Bazley's bounds for Hooke's atom

Two electrons in ℝ³ have H = ½(p₁² + p₂² + r₁² + r₂²) + V in oscillator units, with V = 20/r at distance r. In atomic units that is ω = 1/400. E is the second level with relative angular momentum 3 (a triplet) and an unexcited centre of mass.

Bounds are rounded outwards (lower ones down, upper ones up). Gaps come from the printed numbers.

Write the state as f(r) times the free r³ exp(−r²/4). On f, H = 6 + K + V, and means ⟨…⟩ have the weight r⁸ exp(−r²/2). Here Krᵏ = k rᵏ − k(k + 7) rᵏ⁻², so Kr² = −18 + 2r² and Kr⁴ = −44r² + 4r⁴. ⟨Krᵏ⟩ = 0 and ⟨r⟩ = μ = (128/35)√(2/π) ≈ 2.917978 give ⟨r⁻¹⟩ = (1/8)μ, ⟨r²⟩ = 9, ⟨r³⟩ = 10μ, ⟨r⁴⟩ = 99, ⟨r⁵⟩ = 120μ, ⟨r⁶⟩ = 1287, ⟨r⁷⟩ = 1680μ, ⟨r⁸⟩ = 19305 and ⟨r⁹⟩ = 26880μ.

K has eigenfunctions f₀ = 1, f₁ = 1 − (1/9)r² and f₂ = 1 − (2/9)r² + (1/99)r⁴, at 0, 2 and 4, and ⟨f₁²⟩ = ⟨1 − (2/9)r² + (1/81)r⁴⟩ = 1 − 2 + 11/9 = 2/9 and ⟨f₂²⟩ = ⟨1 − (4/9)r² + (62/891)r⁴ − (4/891)r⁶ + (1/9801)r⁸⟩ = 1 − 4 + 62/9 − 52/9 + 65/33 = 8/99. If P projects on the first n, Schwarz's inequality gives Bazley's V ≥ P(PV⁻¹P)⁻¹P. K plus this smaller operator is an n × n matrix with all other levels untouched, so its levels are lower bounds. V⁻¹ = r/20 needs
⟨f₀|r|f₀⟩ = ⟨r⟩ = μ
⟨f₀|r|f₁⟩ = ⟨r − (1/9)r³⟩ = μ − (10/9)μ = −(1/9)μ
⟨f₁|r|f₁⟩ = ⟨r − (2/9)r³ + (1/81)r⁵⟩ = μ − (20/9)μ + (40/27)μ = (7/27)μ
⟨f₀|r|f₂⟩ = ⟨r − (2/9)r³ + (1/99)r⁵⟩ = μ − (20/9)μ + (40/33)μ = −(1/99)μ
⟨f₁|r|f₂⟩ = ⟨r − (1/3)r³ + (31/891)r⁵ − (1/891)r⁷⟩ = μ − (10/3)μ + (1240/297)μ − (560/297)μ = −(13/297)μ
⟨f₂|r|f₂⟩ = ⟨r − (4/9)r³ + (62/891)r⁵ − (4/891)r⁷ + (1/9801)r⁹⟩ = μ − (40/9)μ + (2480/297)μ − (2240/297)μ + (8960/3267)μ = (347/3267)μ.
Normalized, V⁻¹ ≈ [[0.1459, −0.03439, −0.005184], [−0.03439, 0.1702, −0.04766], [−0.005184, −0.04766, 0.1918]], which is inverted before rounding.
For n = 2, inverting and adding K gives [[7.197, 1.454], [1.454, 8.169]], with second eigenvalue 7.683 + √(0.486² + 1.454²) ≈ 9.216. Merging all its eigenvalues, 6.150 and 9.216, with the untouched 4, 6, … leaves E − 6 ≥ 6.000.
For n = 3, inverting and adding K gives [[7.2610, 1.6357, 0.6028], [1.6357, 8.6827, 1.7049], [0.6028, 1.7049, 9.6546]], with second eigenvalue 8.000. Merging all its eigenvalues, 6.119, 8.000 and 11.479, with the untouched 6, 8, … leaves E − 6 ≥ 6.119.

From above, ⟨1/r − (1/9)r⟩ = (1/8)μ − (1/9)μ = (1/72)μ and ⟨1/r − (2/9)r + (1/81)r³⟩ = (1/8)μ − (2/9)μ + (10/81)μ = (17/648)μ give the Ritz matrix [[7.2949, 1.7194], [1.7194, 8.8897]], with second eigenvalue 8.0923 + √(0.7974² + 1.7194²) ≈ 9.988. Here are the bounds on E − 6, with gaps relative to V's shift of this level, about 5.94.
n | lower | upper | gap
2 | 6.000 | 9.988 | 67%
3 | 6.119 | 8.094 | 33%
4 | 7.94173 | 7.94235 | 0.010%
8 | 7.94174416 | 7.94174428 | 2.0×10⁻⁶%
16 | 7.941744194 | 7.941744237 | 7.2×10⁻⁷%
32 | 7.9417442169 | 7.9417442216 | 7.9×10⁻⁸%
Even functions miss the cusp f′(0)/f(0) = 5/2. Altogether 13.9417442169 ≤ E ≤ 13.9417442216.